Free energy of the spin-½ XXZ model on the triangular lattice with two types of bond at T = 8

The infinite triangular lattice has sites A and B in each cell (x,y). With a bare letter meaning cell 0, the bonds of type 1 are the translates of A–A(0,1), A–B, A–B(0,−1) and B–B(0,1); those of type 2 are the translates of A–B(−1,0) and A–B(−1,−1). Each site has Pauli matrices X, Y, Z, and H is the sum of XᵢXⱼ + YᵢYⱼ − 2 ZᵢZⱼ over bonds of type 1 and −(1/2) XᵢXⱼ − (1/2) YᵢYⱼ + ZᵢZⱼ over bonds of type 2. Bound f = −T ln tr e^(−H/T) per site.

Bounds are rounded outwards (lower ones down, upper ones up). Gaps and their scale Δ come from the printed numbers, and Δ is rounded up.

Cover the lattice with copies of a tile of N sites. The product of their Gibbs states gives Nf ≤ −T ln tr e^(−H_tile/T) + ⟨cut bonds⟩ (Gibbs–Bogoliubov).

The tile 1 = A, 2 = B has these levels, with Sᶻ = ΣZᵢ/2.
Sᶻ = 0: on ↑↓, ↓↑, [2, 2; 2, 2] gives 0, 4
Sᶻ = ±1: −2
The trace is 2e^(1/4) + 1 + e^(−1/2) ≈ 4.1746, and the cut bonds average zero, so f ≤ −5.7160.

The tile 1 = A(0,−1), 2 = B(0,−1), 3 = A, 4 = B, repeated by (1,0) and (0,2), has these levels.
Sᶻ = 0: on ↑↑↓↓, ↑↓↑↓, ↑↓↓↑, ↓↑↑↓, ↓↑↓↑, ↓↓↑↑, [2, 2, 2, 2, 0, 0; 2, 2, 2, 2, 0, 0; 2, 2, 6, 0, 2, 2; 2, 2, 0, 6, 2, 2; 0, 0, 2, 2, 2, 2; 0, 0, 2, 2, 2, 2] gives 5 − √33, 0 (×2), 4, 6, 5 + √33
Sᶻ = ±1: on ↑↑↑↓, ↑↑↓↑, ↑↓↑↑, ↓↑↑↑, [−2, 2, 2, 0; 2, 2, 2, 2; 2, 2, 2, 2; 0, 2, 2, −2] gives −4, −2, 0, 6
Sᶻ = ±2: −10
The trace is 2e^(5/4) + 2e^(1/2) + 2e^(1/4) + e^(0.09) + 4 + … ≈ 20.228, so f ≤ −6.0141.

These are the bounds from the tiles found to keep the most squared coupling, with times that leave out that search.
N | bonds kept | f ≤ | time
2 | 1 of 6 | −5.7160 | <0.01 s
4 | 5 of 12 | −6.0141 | <0.01 s
6 | 9 of 18 | −6.1171 | 0.01 s
8 | 13 of 24 | −6.1688 | 0.02 s
10 | 17 of 30 | −6.1998 | 0.1 s
12 | 21 of 36 | −6.2205 | 1 s

Now order the sites by y, then x, then letter. Give each a shield, a few earlier sites, and let h be its bonds to earlier sites. By strong subadditivity, f is at least the mean over sites of ⟨h⟩ − T[S(site and shield) − S(shield)]. Each term alone is at least −T ln λmax(R), where R is e^(−h/T) traced over the site.
A has the earlier neighbours B(−1,0), B(0,−1), A(0,−1), B(−1,−1), and R spans 2.000 to 2.671. Its shield then grows by B(1,−1).
B has the earlier neighbours A, B(0,−1), and R has eigenvalues 2.000, 2.108, 2.301 (×2). Its shield then grows by B(1,−1), B(−1,0), A(1,−1).
So −4 ln(2.671 × 2.301) gives f ≥ −7.27. The Markov entropy decomposition instead minimizes that mean over density matrices that agree wherever their images under H's symmetries overlap, with shields grown to k sites. Its gap to the best tiling's f ≤ −6.2205 is given relative to Δ = 0.960, the most that the best lower bound lets f lie below −T ln 2.
k | unknown averages | f ≥ | gap/Δ | time
2 | 62 | −6.7058 | 51% | 0.2 s
3 | 75 | −6.6839 | 48% | 0.2 s
4 | 121 | −6.5635 | 36% | 0.2 s
5 | 475 | −6.5050 | 30% | 2 s

These are some uncertified averages in the density matrices that attain those bounds.
average | k = 2 | k = 3 | k = 5
⟨XX⟩ on A, A(0,1) | −0.055 | −0.040 | −0.067
⟨ZZ⟩ on A, A(0,1) | 0.426 | 0.438 | 0.372
⟨XX⟩ on A, B | −0.044 | −0.044 | −0.056
⟨ZZ⟩ on A, B | 0.467 | 0.455 | 0.407
⟨XX⟩ on A, B(−1,0) | 0.047 | 0.044 | 0.045
⟨ZZ⟩ on A, B(−1,0) | −0.437 | −0.438 | −0.295
⟨ZZ⟩ on B(−1,0), B(0,−1) | −0.532 | −0.451 | −0.249
⟨ZZ⟩ on B(−1,0), A(0,−1) | −0.871 | −0.927 | −0.221
⟨ZZ⟩ on B(0,−1), B(−1,−1) | −0.864 | −0.879 | −0.250

With translations as the only lattice symmetry, k = 4 gives −6.6120. For comparison, the high-temperature series −T ln 2 − (27/4)T⁻¹ − (15/4)T⁻² + (9/32)T⁻³ is no bound. It is set beside the bounds on f here.
T | k = 4 ≥ | tiles ≤ | series
32 | −22.409 | −22.346 | −22.395
16 | −11.560 | −11.423 | −11.527
8 | −6.564 | −6.220 | −6.447
4 | −5.104 | −4.119 | −4.690
2 | −5.030 | −3.634 | −5.664